Local energies for a lattice exciton on a square antiprism

The bonds ⟨ij⟩ are 1–2, 1–3, 1–7, 1–8, 2–3, 2–4, 2–8, 3–4, 3–5, 4–5, 4–6, 5–6, 5–7, 6–7, 6–8, 7–8. An electron hops with amplitude −t and a hole with −t′. They have energy U on the same site and V on bonded sites. Enclose the lowest eigenvalue E₀ for
  (a) t = 1; t′ = 1; U = −12; V = −1
  (b) t = 1; t′ = 3; U = −12; V = 0
  (c) t = 2 on 1–2, 1–8, 2–3, 3–4, 4–5, 5–6, 6–7, 7–8 and 1 elsewhere; t′ = 3 on 1–2, 1–8, 2–3, 3–4, 4–5, 5–6, 6–7, 7–8 and 4 elsewhere; U = −8; V = −2

Bounds are rounded outwards (lower ones down, upper ones up). Percentages come from the rounded numbers as printed.

(a) Let ψ depend on the particles' sites, in the order named. No off-diagonal element is positive, so by Perron–Frobenius some ground state is nonnegative and has every symmetry. Up to the site permutations (1 2 3 4 5 6 7 8) and (1 3)(4 8)(5 7), the amplitudes (with their weights) are ψ₁ on [1,1] (8), ψ₂ on [1,2] (16), ψ₃ on [1,3] (16), ψ₄ on [1,4] (16), ψ₅ on [1,5] (8). The weight w counts the configurations that share an amplitude. H is symmetric for the squared norm Σ wψ², and ⟨H⟩ = Σ wψ(Hψ)/Σ wψ². On the amplitudes, H acts as
  (Hψ)₁ = −12ψ₁ − 4ψ₂ − 4ψ₃
  (Hψ)₂ = −2ψ₁ − 3ψ₂ − 2ψ₃ − 2ψ₄
  (Hψ)₃ = −2ψ₁ − 2ψ₂ − ψ₃ − 2ψ₄ − 2ψ₅
  (Hψ)₄ = −2ψ₂ − 2ψ₃ − 2ψ₄ − 2ψ₅
  (Hψ)₅ = −4ψ₃ − 4ψ₄
The row sums are −20, −9, −9, −8, −8, so E₀ ≥ −20 (Gershgorin).

For any positive ψ, the lowest level is a weighted average of the entry-by-entry ratios Hψ/ψ, as the overlap of ψ with that nonnegative ground state shows. So the least ratio is a lower bound (Barta), while ⟨H⟩ is an upper bound. ψ = (3, 1, 1, 1, 1) gives Hψ = (−44, −13, −13, −8, −8), with ratios of about −14.67, −13, −13, −8, −8. The least gives E₀ ≥ −44/3 ≥ −14.6667, and ⟨H⟩ = (−1056 − 208 − 208 − 128 − 64)/(72 + 16 + 16 + 16 + 8) = −13.

ψ = (8, 2, 2, 1, 1) gives Hψ = (−112, −28, −26, −12, −12), with ratios −14, −14, −13, −12, −12. The least gives E₀ ≥ −14, and ⟨H⟩ = (−7168 − 896 − 832 − 192 − 96)/(512 + 64 + 64 + 16 + 8) = −1148/83 ≤ −13.8313.

ψ = (57, 14, 13, 6, 6) gives Hψ = (−792, −194, −179, −78, −76), with ratios of about −13.89, −13.86, −13.77, −13, −12.67. The least gives E₀ ≥ −264/19 ≥ −13.8948, and ⟨H⟩ = (−361152 − 43456 − 37232 − 7488 − 3648)/(25992 + 3136 + 2704 + 576 + 288) ≤ −13.8541.

Hence −13.8948 ≤ E₀ ≤ −13.8541, a gap of 2.2% of the trial energy's depth below the best unsymmetrized configuration (at −12). Numerically (uncertified) E₀ ≈ −13.8574, so the lower bound has 92% of the slack.

(b) Now
  (Hψ)₁ = −12ψ₁ − 8ψ₂ − 8ψ₃
  (Hψ)₂ = −4ψ₁ − 4ψ₂ − 4ψ₃ − 4ψ₄
  (Hψ)₃ = −4ψ₁ − 4ψ₂ − 4ψ₄ − 4ψ₅
  (Hψ)₄ = −4ψ₂ − 4ψ₃ − 4ψ₄ − 4ψ₅
  (Hψ)₅ = −8ψ₃ − 8ψ₄
The row sums are −28, −16, −16, −16, −16, so E₀ ≥ −28.

ψ = (2, 1, 1, 1, 1) gives Hψ = (−40, −20, −20, −16, −16), with ratios −20, −20, −20, −16, −16. The least gives E₀ ≥ −20, and ⟨H⟩ = (−640 − 320 − 320 − 256 − 128)/(32 + 16 + 16 + 16 + 8) = −208/11 ≤ −18.9090.

ψ = (15, 7, 7, 5, 5) gives Hψ = (−292, −136, −128, −96, −96), with ratios of about −19.47, −19.43, −18.29, −19.2, −19.2. The least gives E₀ ≥ −292/15 ≥ −19.4667, and ⟨H⟩ = (−35040 − 15232 − 14336 − 7680 − 3840)/(1800 + 784 + 784 + 400 + 200) = −2379/124 ≤ −19.1854.

ψ = (43, 20, 19, 14, 14) gives Hψ = (−828, −384, −364, −268, −264), with ratios of about −19.26, −19.2, −19.16, −19.14, −18.86. The least gives E₀ ≥ −828/43 ≥ −19.2559, and ⟨H⟩ = (−284832 − 122880 − 110656 − 60032 − 29568)/(14792 + 6400 + 5776 + 3136 + 1568) ≤ −19.1957.

Hence −19.2559 ≤ E₀ ≤ −19.1957, a gap of 0.84% of the trial energy's depth below the best unsymmetrized configuration (at −12). Numerically E₀ ≈ −19.1964, so the lower bound has 99% of the slack.

(c) Now
  (Hψ)₁ = −8ψ₁ − 10ψ₂ − 10ψ₃
  (Hψ)₂ = −5ψ₁ − 7ψ₂ − 5ψ₃ − 5ψ₄
  (Hψ)₃ = −5ψ₁ − 5ψ₂ − 2ψ₃ − 5ψ₄ − 5ψ₅
  (Hψ)₄ = −5ψ₂ − 5ψ₃ − 5ψ₄ − 5ψ₅
  (Hψ)₅ = −10ψ₃ − 10ψ₄
The row sums are −28, −22, −22, −20, −20, so E₀ ≥ −28.

ψ = (6, 4, 4, 3, 3) gives Hψ = (−128, −93, −88, −70, −70), with ratios of about −21.33, −23.25, −22, −23.33, −23.33. The least gives E₀ ≥ −70/3 ≥ −23.3334, and ⟨H⟩ = (−6144 − 5952 − 5632 − 3360 − 1680)/(288 + 256 + 256 + 144 + 72) = −2846/127 ≤ −22.4094.

ψ = (19, 14, 14, 11, 11) gives Hψ = (−432, −318, −303, −250, −250), with ratios of about −22.74, −22.71, −21.64, −22.73, −22.73. The least gives E₀ ≥ −432/19 ≥ −22.7369, and ⟨H⟩ = (−65664 − 71232 − 67872 − 44000 − 22000)/(2888 + 3136 + 3136 + 1936 + 968) ≤ −22.4442.

ψ = (69, 51, 49, 40, 40) gives Hψ = (−1552, −1147, −1098, −900, −890), with ratios of about −22.49, −22.49, −22.41, −22.5, −22.25. The least gives E₀ ≥ −45/2 = −22.5, and ⟨H⟩ = (−856704 − 935952 − 860832 − 576000 − 284800)/(38088 + 41616 + 38416 + 25600 + 12800) ≤ −22.4526.

Hence −22.5 ≤ E₀ ≤ −22.4526, a gap of 0.33% of the trial energy's depth below the best unsymmetrized configuration (at −8). Numerically E₀ ≈ −22.4529, so the lower bound has over 99% of the slack.